Three-photon Rabi model with a Kerr term: can a converged truncation be trusted?

A doublet (σz = ±1, σ₊ = σ₋† = |↑⟩⟨↓|) couples to an untruncated oscillator a. In units of a's quantum,
H = a†a + σz + 0.00512a†²a² + 0.08(a³ + a†³)(σ₊ + σ₋).
Among the states that H connects to |1,↓⟩ (one quantum), the lowest level seems to settle when a few are kept. Is that plateau the sector's ground energy?

Bounds are rounded outwards (lower ones down, upper ones up). Gaps and percentages come from the printed numbers.

a³σ₊ annihilates |1,↓⟩, and a†³σ₊ and a†³σ₋ alternately generate |1,↓⟩, |4,↑⟩, |7,↓⟩, |10,↑⟩, |13,↓⟩, …. In this chain d(n) = ⟨n|H|n⟩ and β(n) = ⟨n−1|H|n⟩², counting sites from 0.
|6j+1,↓⟩: d(2j) = (6j+1) − 1 + 0.00512(6j+1)(6j) = 0.18432j² + 6.03072j, β(2j) = 0.0064(6j+1)(6j)(6j−1).
|6j+4,↑⟩: d(2j+1) = (6j+4) + 1 + 0.00512(6j+4)(6j+3) = 0.18432j² + 6.21504j + 5.06144, β(2j+1) = 0.0064(6j+4)(6j+3)(6j+2).
Thus d = 0, 5.06144, 6.21504, 11.4608, 12.79872, 18.2288, 19.75104, 25.36544, … and β = 0, 0.1536, 1.344, 4.608, 10.9824, 21.504, 37.2096, 59.136, ….

Cut after sites 1, 2, 3, 4, 6 and 8, the chain gives the upper bounds −0.03016729, −0.03148979, −0.03158472, −0.03159295, −0.03159398 and −0.03159400.

Further along, a flat wave of alternating sign has about this energy:
n | (d(n) + d(n+1))/2 | β(n+1) | β(n+2) | mean d minus both √β
2 | 8.83792 | 4.608 | 10.9824 | 3.38
4 | 15.51376 | 21.504 | 37.2096 | 4.78
10 | 37.75312 | 229.7856 | 298.368 | 5.32
20 | 82.19152 | 1599.8976 | 1839.552 | −0.697
40 | 198.71632 | 11908.7616 | 12801.6 | −23.6
100 | 769.47472 | 178034.0736 | 183374.784 | −80.7
200 | 2458.01872 | 1403235.9936 | 1424284.224 | 80.0
400 | 8599.90672 | 11142343.8336 | 11225911.104 | 1911

For any weight q > 0, a link can lower the energy by at most qψ(n)² + (β/q)ψ(n−1)², by a completed square. So H ≥ diag R, with R(n) = d(n) − q(n) − β(n+1)/q(n+1) and q(0) = 0. The weights q(2j) = 0.004(6j+1)(6j) and q(2j+1) = 0.004(6j+4)(6j+3) give
R(2j) = 0.18432j² + 6.03072j − 0.004(6j+1)(6j) − 1.6(6j+2) = 0.04032j² − 3.59328j − 3.2,
R(2j+1) = 0.18432j² + 6.21504j + 5.06144 − 0.004(6j+4)(6j+3) − 1.6(6j+5) = 0.04032j² − 3.55296j − 2.98656.
So the lowest energy is E ≥ R(90) = −83.2496.

Now keep up to 153 sites exact. Positive Schur pivots on those sites prove each lower bound. With S = d(0) − E ≈ 72.7:
last site kept | lower (pivots) | upper (chain cut there) | gap/S | time
19 | −83.3 (tail) | 0.0 | 1.1 | 7 ms
37 | −83.3 (tail) | −5.1 | 1.1 | 7 ms
61 | −83.3 (tail) | −30.9 | 0.72 | 10 ms
89 | −83.3 (tail) | −57.3 | 0.36 | 10 ms
120 | −75.84 | −71.40 | 0.061 | 20 ms
152 | −72.72260 | −72.72202 | 8.0e-6 | 20 ms
(tail): set by the least R further out.

So the plateau is misleading: E lies at least 72.69 below −0.03159400. The last trial state peaks on site 107, |322,↑⟩, with ⟨a†a⟩ ≈ 324 and ⟨σz⟩ ≈ −0.001, where the chain cut after site 8 has ⟨a†a⟩ ≈ 1.02 and ⟨σz⟩ ≈ −0.987 (uncertified). The first bound is short by 14% of S.